Vibrational levels v = 0 to 8 of ²³Na²⁹Si⁻

The ³Σ⁻ state of ²³Na²⁹Si⁻, not rotating and with electron spin ignored, is modelled in cm⁻¹ on the whole line by

H = −1.894 d²/dx² + V, V = 4933y² + 360y³ + 240y⁴ + 280y⁵ + 250y⁶, y = 1 − e⁻ˣ < 1.

Here x = 1.2(r − 2.875) for a bond length r in Å, and the reduced mass 12.819 u gives the kinetic coefficient K = 1.894. V was fitted to B3LYP/def2-TZVPPD energies from 2.48 to 3.61 Å (rms error 0.2 cm⁻¹ about its unrounded minimum) and made to keep a single well outside that range; the rounded numbers define H.

Enclose the eigenvalues E₀ < … < E₈. Could a single Morse curve have these 9 levels? All claims are about this model, not about experiment.

Bounds, including derived ones and any figure marked "at least", are rounded outwards (lower ones down, upper ones up). Unless stated otherwise, widths and differences come from the printed numbers.

A lower bound on E₈ from a trial function needs one on E₉ first. The Morse curve M = 4940(y + 0.014)² − 31 lies under V, since V − M ≈ 30.03 − 138.3y − 7y² + 360y³ + 240y⁴ + 280y⁵ + 250y⁶ is never negative for y ≤ 1 (Sturm's theorem). Its levels, 196.165(v + ½) − 1.894(v + ½)² − 31, are lower bounds by the min–max principle: E₀ ≥ 66.6, E₁ ≥ 258.9, E₂ ≥ 447.5, E₃ ≥ 632.3, E₄ ≥ 813.3, E₅ ≥ 990.6, E₆ ≥ 1164.0, E₇ ≥ 1333.6, E₈ ≥ 1499.5 and E₉ ≥ 1661.6.

As trial functions take φ_v = exp(−(51.5 − v)x − 51.6e⁻ˣ) L_v^(103 − 2v)(103.2e⁻ˣ), with L a Laguerre polynomial. They are the eigenfunctions of a Morse curve close to 5042.9(y + 0.00775)², and their mean energies ε and variances σ² are rational. Kato's inequalities, ε − σ²/(β − ε) ≤ E_v ≤ ε + σ²/(ε − α) for E_(v−1) ≤ α < ε < β ≤ E_(v+1), pass each level's best bound so far to its neighbour. Going down, the first step is 1533.422 − 282.66/(1661.6 − 1533.422) for E₈. Going up from E₀ ≤ 96.52, the first step is 286.605 + 112.0/190.085 for E₁.

v | ε | σ² | lower | upper
0 | 96.517 | 45.21 | 96.27 | 96.52
1 | 286.605 | 112.0 | 286.00 | 287.20
2 | 473.630 | 137.5 | 472.88 | 474.37
3 | 657.633 | 133.3 | 656.89 | 658.36
4 | 838.647 | 114.2 | 838.00 | 839.29
5 | 1016.705 | 97.97 | 1016.14 | 1017.26
6 | 1191.837 | 105.0 | 1191.22 | 1192.44
7 | 1364.068 | 158.3 | 1363.12 | 1365.00
8 | 1533.422 | 282.66 | 1531.21 | 1535.11

Lehmann's method uses all functions at once: if (H − λ)(H − 1661.6) is negative on a j-dimensional space, at least j levels lie between λ and 1661.6, and as at most 9 lie below that, E_(9−j) > λ. Take exp(−(43.5 + k)x − 51.6e⁻ˣ) for k = 0, …, N − 1, which span φ₀ to φ₈ at N = 9. With Ritz values from above, the widths for some of the levels, in parts per million of the fundamental (190.2 cm⁻¹), are as follows. The first row is the table above, and the others are taken before rounding. Only the first row's time includes optimizing the exponents.

functions | E₀ | E₁ | E₄ | E₆ | E₇ | E₈ | time
one each | 1300 | 6300 | 6800 | 6400 | 9900 | 21000 | 800 ms
N = 9 | <0.001 | 0.0034 | 17 | 760 | 1900 | 8800 | 9 ms
N = 13 | <0.001 | <0.001 | <0.001 | 0.12 | 3.0 | 250 | 10 ms
N = 17 | <0.001 | <0.001 | <0.001 | <0.001 | <0.001 | 0.48 | 20 ms

For v = 3, 4 and 5, ε is provably below E_v (by up to 0.059), so the mean alone would have been a false upper bound. The best of these enclosures for ²³Na²⁹Si⁻, rounded outwards, are:

v | E_v | E_v − 2E_(v−1) + E_(v−2)
0 | [96.28429, 96.28430] | –
1 | [286.48901, 286.48902] | –
2 | [473.60898, 473.60899] | [−3.08477, −3.08473]
3 | [657.67291, 657.67292] | [−3.05606, −3.05602]
4 | [838.70597, 838.70598] | [−3.03089, −3.03085]
5 | [1016.72994, 1016.72995] | [−3.00911, −3.00907]
6 | [1191.76340, 1191.76341] | [−2.99053, −2.99049]
7 | [1363.82199, 1363.82200] | [−2.97489, −2.97485]
8 | [1532.91847, 1532.91857] | [−2.96213, −2.96200]

A Morse spectrum has equal second differences, so these levels are not one. Extrapolating it from the lowest three gives 28E₂ − 48E₁ + 21E₀ for v = 8. That lies in [1531.54857, 1531.54954], and is too low by at least 1.3 cm⁻¹.

Gaps and ratios use the printed bounds unless stated. Intermediate decimals and uncertified values are each rounded from full precision.